Thermal magnetization of the spin-½ XY ferromagnet in a field on the simple cubic lattice at T = 12

The infinite simple cubic lattice has a site at each integer (x,y,z). Bonds join sites that differ by (1,0,0), (0,1,0) or (0,0,1). Each site has Pauli matrices X, Y, Z, and H is the sum of −XᵢXⱼ − YᵢYⱼ over bonds and −3 Zᵢ over sites. Bound ⟨Z₁⟩, where spin 1 is on the site at (0,0,0), in any equilibrium state at temperature T = 12 that has all of H's symmetries.

Bounds are rounded outwards (lower ones down, upper ones up), unless marked "about". Gaps come from the printed numbers.

In equilibrium no local operator a can lower the free energy, which gives the energy–entropy balance ⟨a†[H,a]⟩/T ≥ ⟨a†a⟩ ln(⟨a†a⟩/⟨aa†⟩). The right side is convex, and so at least its tangent (1 + t)⟨a†a⟩ − c⟨aa†⟩ whenever c ≥ eᵗ.

Number the nearby sites 2 = (1,0,0), 3 = (−1,0,0), 4 = (0,1,0), 5 = (0,−1,0), 6 = (0,0,1), 7 = (0,0,−1), 8 = (2,0,0), 9 = (1,1,0), 10 = (1,−1,0), 11 = (1,0,1), 12 = (1,0,−1). Then [H, X₁] = 2iZ₁Y₂ + 2iZ₁Y₃ + 2iZ₁Y₄ + 2iZ₁Y₅ + 2iZ₁Y₆ + 2iZ₁Y₇ − 6iY₁ and [H, Z₁] = 2iY₁X₂ + 2iY₁X₃ − 2iX₁Y₂ − 2iX₁Y₃ + 2iY₁X₄ + 2iY₁X₅ − 2iX₁Y₄ − 2iX₁Y₅ + 2iY₁X₆ + 2iY₁X₇ − 2iX₁Y₆ − 2iX₁Y₇, and so on. Symmetry, with complex conjugation, reduces the averages needed below to m₁ = ⟨Z₁⟩, m₂ = ⟨X₁X₂⟩, m₃ = ⟨Z₁Z₂⟩, m₄ = ⟨X₂X₃⟩, m₅ = ⟨X₂X₄⟩, m₆ = ⟨Z₁X₂X₃⟩, m₇ = ⟨Z₁X₂X₄⟩, m₈ = ⟨X₁X₂Z₃⟩ and m₉ = ⟨X₁X₂Z₄⟩. Each inequality is scaled to whole numbers.

For a lower bound:
a = X₁X₂ + Y₁Y₂ + Z₁Z₂ has ⟨a†a⟩ = 3 − 4m₂ − 2m₃, ⟨aa†⟩ = 3 − 4m₂ − 2m₃ and ⟨a†[H,a]⟩ = 80m₂ − 16m₄ − 64m₅, and with t = 0, c = 1 gives 5m₂ − m₄ − 4m₅ ≥ 0.
a = X₂ + iY₂ + X₁ + iY₁ has ⟨a†a⟩ = 4 − 4m₁ + 4m₂, ⟨aa†⟩ = 4 + 4m₁ + 4m₂ and ⟨a†[H,a]⟩ = −24 + 32m₁ + 24m₂ − 8m₃ + 8m₆ + 32m₇, and with t = −1/8, c = 23/26 gives −153 + 757m₁ + 159m₂ − 52m₃ + 52m₆ + 208m₇ ≥ 0.
a = X₂ + iY₂ + Z₁X₂ + iZ₁Y₂ has ⟨a†a⟩ = 4 − 4m₃, ⟨aa†⟩ = 4 + 8m₁ + 4m₃ and ⟨a†[H,a]⟩ = −24 + 96m₂ + 24m₃, and with t = −1/8, c = 23/26 gives −51 + 184m₁ + 208m₂ + 235m₃ ≥ 0.
a = X₂ + iY₂ − X₁ − iY₁ has ⟨a†a⟩ = 4 − 4m₁ − 4m₂, ⟨aa†⟩ = 4 + 4m₁ − 4m₂ and ⟨a†[H,a]⟩ = −24 + 16m₁ + 72m₂ + 8m₃ − 8m₆ − 32m₇, and with t = −1/4, c = 11/14 gives −39 + 157m₁ + 123m₂ + 14m₃ − 14m₆ − 56m₇ ≥ 0.
a = Z₂ + iX₁Y₂ − iY₁X₂ − Z₁ has ⟨a†a⟩ = 4 + 8m₂ − 4m₃, ⟨aa†⟩ = 4 − 8m₂ − 4m₃ and ⟨a†[H,a]⟩ = 16 + 112m₂ − 16m₃ + 16m₄ + 64m₅, and with t = 1, c = 11/4 gives 13 − 86m₂ − 13m₃ + 4m₄ + 16m₅ ≥ 0.
Added with weights 135, 3, 2, 11, 34, these make −548 + 4366m₁ − 3m₂ + 26m₃ + m₄ + 4m₅ + 2m₆ + 8m₇ ≥ 0. As no m exceeds 1 in size, m₁ ≥ 252/2183, about 0.115.

For an upper bound:
a = Z₂ + Z₁ − Z₁Z₂ has ⟨a†a⟩ = 3 − 4m₁ + 2m₃, ⟨aa†⟩ = 3 − 4m₁ + 2m₃ and ⟨a†[H,a]⟩ = 80m₂ − 16m₈ − 64m₉, and with t = 0, c = 1 gives 5m₂ − m₈ − 4m₉ ≥ 0.
a = X₁X₂ + Y₁Y₂ + Z₁Z₂ has ⟨a†a⟩ = 3 − 4m₂ − 2m₃, ⟨aa†⟩ = 3 − 4m₂ − 2m₃ and ⟨a†[H,a]⟩ = 80m₂ − 16m₄ − 64m₅, and with t = 0, c = 1 gives 5m₂ − m₄ − 4m₅ ≥ 0.
a = X₂ − iY₂ + X₁ − iY₁ has ⟨a†a⟩ = 4 + 4m₁ + 4m₂, ⟨aa†⟩ = 4 − 4m₁ + 4m₂ and ⟨a†[H,a]⟩ = 24 + 16m₁ + 72m₂ − 8m₃ − 8m₆ − 32m₇, and with t = 1/2, c = 5/3 gives 4 − 17m₁ + 10m₂ − m₃ − m₆ − 4m₇ ≥ 0.
a = X₂ − iY₂ − X₁ + iY₁ has ⟨a†a⟩ = 4 + 4m₁ − 4m₂, ⟨aa†⟩ = 4 − 4m₁ − 4m₂ and ⟨a†[H,a]⟩ = 24 + 32m₁ + 24m₂ + 8m₃ + 8m₆ + 32m₇, and with t = 1, c = 11/4 gives 15 − 49m₁ − 3m₂ + 2m₃ + 2m₆ + 8m₇ ≥ 0.
a = X₂ − iY₂ − X₁Z₂ + iY₁Z₂ has ⟨a†a⟩ = 4 + 4m₁ + 4m₂, ⟨aa†⟩ = 4 − 4m₁ − 4m₂ and ⟨a†[H,a]⟩ = 32 + 32m₁ + 112m₂ + 8m₄ + 32m₅ + 8m₈ + 32m₉, and with t = 1, c = 11/4 gives 17 − 49m₁ − 29m₂ + 2m₄ + 8m₅ + 2m₈ + 8m₉ ≥ 0.
Added with weights 4, 4, 2, 1, 2, these make 57 − 181m₁ − m₂ ≥ 0. As no m exceeds 1 in size, m₁ ≤ 58/181, about 0.320.

Imposing this for every a on k connected sites, at 12 equally spaced t up to ±0.6875, with stationarity and positive density matrices on k + 1 sites, is a semidefinite program. Gaps are relative to the last interval's midpoint, 0.231.
k | shapes of k sites | unknown averages | m₁ ≥ | m₁ ≤ | gap | time
1 | 1 | 3 | −0.133 | 0.432 | 245% | 0.06 s
2 | 1 | 13 | 0.161 | 0.286 | 54% | 0.1 s
3 | 2 | 97 | 0.185 | 0.276 | 39% | 2 s

At k = 3, the range is [−1.000, 1.000] without the balance inequalities, [0.185, 0.534] with only the negative t, [0.165, 0.276] with only the positive t, and [0.184, 0.279] with four t up to ±0.5625. Leaving out stationarity changes neither end by as much as 0.001. At other temperatures, with the t spaced to suit, it is [0.059, 0.065] at T = 48, [0.112, 0.133] at T = 24, [0.180, 0.530] at T = 6 and [0.094, 0.780] at T = 3.